The Neumann gap of a polyomino of 21 squares

· · · A B C · ·
· D E F G H I J
· K L M · · · ·
N O P Q R · · ·
· S T U · · · ·

With ∂ψ/∂n = 0 on the boundary of these 21 unit squares, the continuum −∇² has λ₁ = 0. Bound λ₂. How good are the upper bounds from its area and moments?

Bounds are rounded outwards (lower ones down, upper ones up). Widths and ratios come from the printed bounds.

Let m be the mean of ψ on a square. Over adjacent pairs, Σ(m − m′)² ≤ ∫|∇ψ|², and the variance within the squares is at most ∫|∇ψ|²/π². Adding the variances between and within them gives 1/λ₂ ≤ 1/a + 1/π², where a is the gap of the squares' graph Laplacian.

Dropping BG, CH, DK, EL, OP, PQ, ST and TU leaves a tree. Join every pair of squares by its path. By Cauchy–Schwarz, 21/a is at most the largest total length of the paths through one link.

link | smaller side | sizes | each side's summed distances to it | total length
FM | ABCDEFGHIJ | 10, 11 | 19, 24 | 10×11 + 11×19 + 10×24 = 559
LM | KLNOPST | 7, 14 | 12, 34 | 7×14 + 14×12 + 7×34 = 504
KL | KNOS | 4, 17 | 5, 51 | 4×17 + 17×5 + 4×51 = 357
FG | GHIJ | 4, 17 | 6, 44 | 4×17 + 17×6 + 4×44 = 346
KO | NOS | 3, 18 | 2, 68 | 3×18 + 18×2 + 3×68 = 294
GH | HIJ | 3, 18 | 3, 61 | 3×18 + 18×3 + 3×61 = 291
AF | ABC | 3, 18 | 3, 48 | 3×18 + 18×3 + 3×48 = 252
MQ | QRU | 3, 18 | 2, 48 | 3×18 + 18×2 + 3×48 = 234
HI | IJ | 2, 19 | 1, 79 | 2×19 + 19×1 + 2×79 = 215
AB | BC | 2, 19 | 1, 66 | 2×19 + 19×1 + 2×66 = 189
LP | PT | 2, 19 | 1, 57 | 2×19 + 19×1 + 2×57 = 171
EF | DE | 2, 19 | 1, 51 | 2×19 + 19×1 + 2×51 = 159
IJ | J | 1, 20 | 0, 98 | 20 + 98 = 118
NO | N | 1, 20 | 0, 87 | 20 + 87 = 107
OS | S | 1, 20 | 0, 87 | 20 + 87 = 107
BC | C | 1, 20 | 0, 85 | 20 + 85 = 105
PT | T | 1, 20 | 0, 76 | 20 + 76 = 96
DE | D | 1, 20 | 0, 70 | 20 + 70 = 90
QR | R | 1, 20 | 0, 67 | 20 + 67 = 87
QU | U | 1, 20 | 0, 67 | 20 + 67 = 87

So a ≥ 21/559 and λ₂ ≥ 0.0374. The full Laplacian has the diagonal (2, 3, 2, 2, 3, 4, 3, 3, 2, 1, 3, 4, 3, 1, 4, 4, 4, 1, 2, 3, 2). With 0.118 taken off it, the pivots are 1.88, 2.35, 1.46, 1.88, 2.35, 2.77, 1.73, 1.11, 0.981, −0.137, 2.25, 2.88, 2.95, 0.882, 2.20, 2.85, 3.10, 0.560, 1.30, 1.27, 0.0087. Only J's is negative, so a > 0.118 and λ₂ ≥ 0.116. From above, try a bilinear ψ with these corner values:

  ·   ·   ·   6   8  12  14   ·   ·
  ·  −6  −4   2   7  12  17  22  24
  ·  −7  −5  −3   3  12  18  22  24
−11  −9  −8  −6  −7  −9   ·   ·   ·
−10 −10 −10  −9  −9  −8   ·   ·   ·
  · −11 −10 −10 −10   ·   ·   ·   ·

Summed from A to U, ∫|∇ψ|² = (120 + 124 + 96 + 30 + 166 + 304 + 334 + 184 + 124 + 24 + 52 + 78 + 340 + 10 + 16 + 52 + 40 + 12 + 4 + 4 + 6)/6 = 1060/3, ∫ψ² = (1248 + 3484 + 6852 + 1104 + 304 + 334 + 2764 + 7924 + 14104 + 19056 + 1918 + 1128 + 538 + 3604 + 3088 + 2476 + 2182 + 2454 + 3784 + 3424 + 3252)/36 = 42511/18 and ∫ψ = 1/2. Without its mean, ψ gives λ₂ ≤ 0.150. On triangles of diameter h, Crouzeix–Raviart elements with Liu's correction, and conforming linear ones, give these lower and upper bounds:

h | edges | lower | upper | width/upper | time
1 | 140 | 0.124 | 0.150 | 17% | 7 ms
1/2 | 532 | 0.1318 | 0.1417 | 7.0% | 10 ms
1/4 | 2072 | 0.1347 | 0.1386 | 2.8% | 30 ms
1/8 | 8176 | 0.1358 | 0.1375 | 1.2% | 0.2 s (also bounding λ₃ to λ₆)

From the picture's lower left corner, the centroid is (145/42, 109/42), the variances of x and y are 5603/1764 and 3155/1764, and their covariance is 506/441. So 2x + y, less its mean, gives λ₂ ≤ 0.263, which is 1.9 times the table's 0.1375. The disc of equal area (Szegő–Weinberger) gives 1.8412²π/21 ≤ 0.508, or 3.7 times.